Pair creation of bosons on a graph of six sites and seven bonds

The a are boson annihilation operators. Enclose the lowest eigenvalue E₀ of
  (a) H = 5a₁†a₁ + 5a₂†a₂ + 10a₃†a₃ + 10a₄†a₄ + 7a₅†a₅ + 5a₆†a₆ + (a₁a₂ + 2a₁a₃ + 2a₂a₄ + a₃a₄ + a₃a₅ + a₄a₅ + 3a₅a₆ + h.c.)
  (b) H = 5a₁†a₁ + 5a₂†a₂ + 4a₃†a₃ + 4a₄†a₄ + 6a₅†a₅ + 4a₆†a₆ − (2a₁a₂ − a₁a₃ − a₂a₄ − a₃a₄ − a₃a₅ − a₄a₅ + 2a₅a₆ + h.c.)
  (c) H = 8a₁†a₁ + 10a₂†a₂ + 10a₃†a₃ + 8a₄†a₄ + 8a₅†a₅ + 10a₆†a₆ + (2a₁a₂ + a₁a₃ + 2a₂a₄ + 2a₃a₄ + a₃a₅ + 2a₄a₅ + 2a₅a₆ + h.c.)

Bounds are rounded outwards (lower ones down, upper ones up). Percentages come from the rounded numbers as printed.

(a) Write |A|² for A†A, and share each pair term between the squares of its two sites:
  |8a₁ + a₂† + a₃†|² = 2 + 64a₁†a₁ + a₂†a₂ + a₃†a₃ + (8a₁a₂ + 8a₁a₃ + a₃†a₂ + h.c.)
  |a₁† + 8a₂ + a₄†|² = 2 + a₁†a₁ + 64a₂†a₂ + a₄†a₄ + (8a₁a₂ + a₄†a₁ + 8a₂a₄ + h.c.)
  |3a₁† + 18a₃ + a₄† + a₅†|² = 11 + 9a₁†a₁ + 324a₃†a₃ + a₄†a₄ + a₅†a₅ + (54a₁a₃ + 3a₄†a₁ + 3a₅†a₁ + 18a₃a₄ + 18a₃a₅ + a₅†a₄ + h.c.)
  |3a₂† + a₃† + 18a₄ + a₅†|² = 11 + 9a₂†a₂ + a₃†a₃ + 324a₄†a₄ + a₅†a₅ + (3a₃†a₂ + 54a₂a₄ + 3a₅†a₂ + 18a₃a₄ + a₅†a₃ + 18a₄a₅ + h.c.)
  |a₃† + a₄† + 12a₅ + 4a₆†|² = 18 + a₃†a₃ + a₄†a₄ + 144a₅†a₅ + 16a₆†a₆ + (a₄†a₃ + 12a₃a₅ + 4a₆†a₃ + 12a₄a₅ + 4a₆†a₄ + 48a₅a₆ + h.c.)
  |a₅† + 4a₆|² = 1 + a₅†a₅ + 16a₆†a₆ + (4a₅a₆ + h.c.)
Subtracting these from H with weights 1/16, 1/16, 1/36, 1/36, 1/24, 1/4 leaves R, where
  144R = −268 + 99a₁†a₁ + 99a₂†a₂ + 125a₃†a₃ + 125a₄†a₄ + 100a₅†a₅ + 48a₆†a₆ − (21a₄†a₁ + 12a₅†a₁ + 21a₃†a₂ + 12a₅†a₂ + 6a₄†a₃ + 4a₅†a₃ + 24a₆†a₃ + 4a₅†a₄ + 24a₆†a₄ + h.c.).
Its quadratic part is diagonally dominant, hence nonnegative, so E₀ ≥ −67/36 ≥ −1.8612.

For an upper bound, take (16 − a₁†a₂† − 2a₁†a₃† − 2a₂†a₄† − a₃†a₄† − a₃†a₅† − a₄†a₅† − 4a₅†a₆†)|0⟩. With amplitudes v₀ and vᵢⱼ, pair couplings g and frequencies ω, the energy is 2v₀Σ gᵢⱼvᵢⱼ + Σ (ωᵢ + ωⱼ)vᵢⱼ² over the squared norm. So ⟨H⟩ = [32·(−24) + 10 + 15·4 + 15·4 + 20 + 17 + 17 + 12·16]/284 = −98/71 ≤ −1.3802.

Hence −1.8612 ≤ E₀ ≤ −1.3802, a gap of 35% of the trial energy's depth below the vacuum (at 0). Numerically (uncertified) E₀ ≈ −1.6590, so the upper bound has 58% of the slack.

(b) Take
  |8a₁ − 2a₂† + a₃†|² = 5 + 64a₁†a₁ + 4a₂†a₂ + a₃†a₃ − (16a₁a₂ − 8a₁a₃ + 2a₃†a₂ + h.c.)
  |−2a₁† + 8a₂ + a₄†|² = 5 + 4a₁†a₁ + 64a₂†a₂ + a₄†a₄ − (16a₁a₂ + 2a₄†a₁ − 8a₂a₄ + h.c.)
  |a₁† + 6a₃ + a₄† + a₅†|² = 3 + a₁†a₁ + 36a₃†a₃ + a₄†a₄ + a₅†a₅ + (6a₁a₃ + a₄†a₁ + a₅†a₁ + 6a₃a₄ + 6a₃a₅ + a₅†a₄ + h.c.)
  |a₂† + a₃† + 6a₄ + a₅†|² = 3 + a₂†a₂ + a₃†a₃ + 36a₄†a₄ + a₅†a₅ + (a₃†a₂ + 6a₂a₄ + a₅†a₂ + 6a₃a₄ + a₅†a₃ + 6a₄a₅ + h.c.)
  |a₃† + a₄† + 10a₅ − 2a₆†|² = 6 + a₃†a₃ + a₄†a₄ + 100a₅†a₅ + 4a₆†a₆ + (a₄†a₃ + 10a₃a₅ − 2a₆†a₃ + 10a₄a₅ − 2a₆†a₄ − 20a₅a₆ + h.c.)
  |−a₅† + 3a₆|² = 1 + a₅†a₅ + 9a₆†a₆ − (3a₅a₆ + h.c.)
Subtracting these from H with weights 1/16, 1/16, 1/12, 1/12, 1/20, 1/3 leaves R, where
  240R = −422 + 160a₁†a₁ + 160a₂†a₂ + 193a₃†a₃ + 193a₄†a₄ + 120a₅†a₅ + 192a₆†a₆ + (10a₄†a₁ − 20a₅†a₁ + 10a₃†a₂ − 20a₅†a₂ − 12a₄†a₃ − 20a₅†a₃ + 24a₆†a₃ − 20a₅†a₄ + 24a₆†a₄ + h.c.).
Its quadratic part is diagonally dominant, hence nonnegative, so E₀ ≥ −211/120 ≥ −1.7584.

For an upper bound, take (11 + 2a₁†a₂† − a₁†a₃† − a₂†a₄† − a₃†a₄† − a₃†a₅† − a₄†a₅† + 2a₅†a₆†)|0⟩. So ⟨H⟩ = [22·(−13) + 10·4 + 9 + 9 + 8 + 10 + 10 + 10·4]/134 = −80/67 ≤ −1.1940.

Hence −1.7584 ≤ E₀ ≤ −1.1940, a gap of 47% of the trial energy's depth below the vacuum (at 0). Numerically E₀ ≈ −1.4418, so the lower bound has 56% of the slack.

(c) Take
  |14a₁ + 2a₂† + a₃†|² = 5 + 196a₁†a₁ + 4a₂†a₂ + a₃†a₃ + (28a₁a₂ + 14a₁a₃ + 2a₃†a₂ + h.c.)
  |a₁† + 9a₂ + a₄†|² = 2 + a₁†a₁ + 81a₂†a₂ + a₄†a₄ + (9a₁a₂ + a₄†a₁ + 9a₂a₄ + h.c.)
  |a₁† + 18a₃ + 2a₄† + a₅†|² = 6 + a₁†a₁ + 324a₃†a₃ + 4a₄†a₄ + a₅†a₅ + (18a₁a₃ + 2a₄†a₁ + a₅†a₁ + 36a₃a₄ + 18a₃a₅ + 2a₅†a₄ + h.c.)
  |a₂† + a₃† + 7a₄ + a₅†|² = 3 + a₂†a₂ + a₃†a₃ + 49a₄†a₄ + a₅†a₅ + (a₃†a₂ + 7a₂a₄ + a₅†a₂ + 7a₃a₄ + a₅†a₃ + 7a₄a₅ + h.c.)
  |a₃† + 2a₄† + 14a₅ + 2a₆†|² = 9 + a₃†a₃ + 4a₄†a₄ + 196a₅†a₅ + 4a₆†a₆ + (2a₄†a₃ + 14a₃a₅ + 2a₆†a₃ + 28a₄a₅ + 4a₆†a₄ + 28a₅a₆ + h.c.)
  |a₅† + 9a₆|² = 1 + a₅†a₅ + 81a₆†a₆ + (9a₅a₆ + h.c.)
Subtracting these from H with weights 1/28, 1/9, 1/36, 1/7, 1/28, 1/9 leaves R, where
  252R = −360 + 217a₁†a₁ + 180a₂†a₂ + 198a₃†a₃ + 160a₄†a₄ + 181a₅†a₅ + 216a₆†a₆ − (42a₄†a₁ + 7a₅†a₁ + 54a₃†a₂ + 36a₅†a₂ + 18a₄†a₃ + 36a₅†a₃ + 18a₆†a₃ + 14a₅†a₄ + 36a₆†a₄ + h.c.).
Its quadratic part is diagonally dominant, hence nonnegative, so E₀ ≥ −10/7 ≥ −1.4286.

For an upper bound, take (16 − 2a₁†a₂† − a₁†a₃† − 2a₂†a₄† − 2a₃†a₄† − a₃†a₅† − 2a₄†a₅† − 2a₅†a₆†)|0⟩. So ⟨H⟩ = [32·(−22) + 18·4 + 18 + 18·4 + 18·4 + 18 + 16·4 + 18·4]/278 = −158/139 ≤ −1.1366.

Hence −1.4286 ≤ E₀ ≤ −1.1366, a gap of 26% of the trial energy's depth below the vacuum (at 0). Numerically E₀ ≈ −1.3164, so the upper bound has 62% of the slack.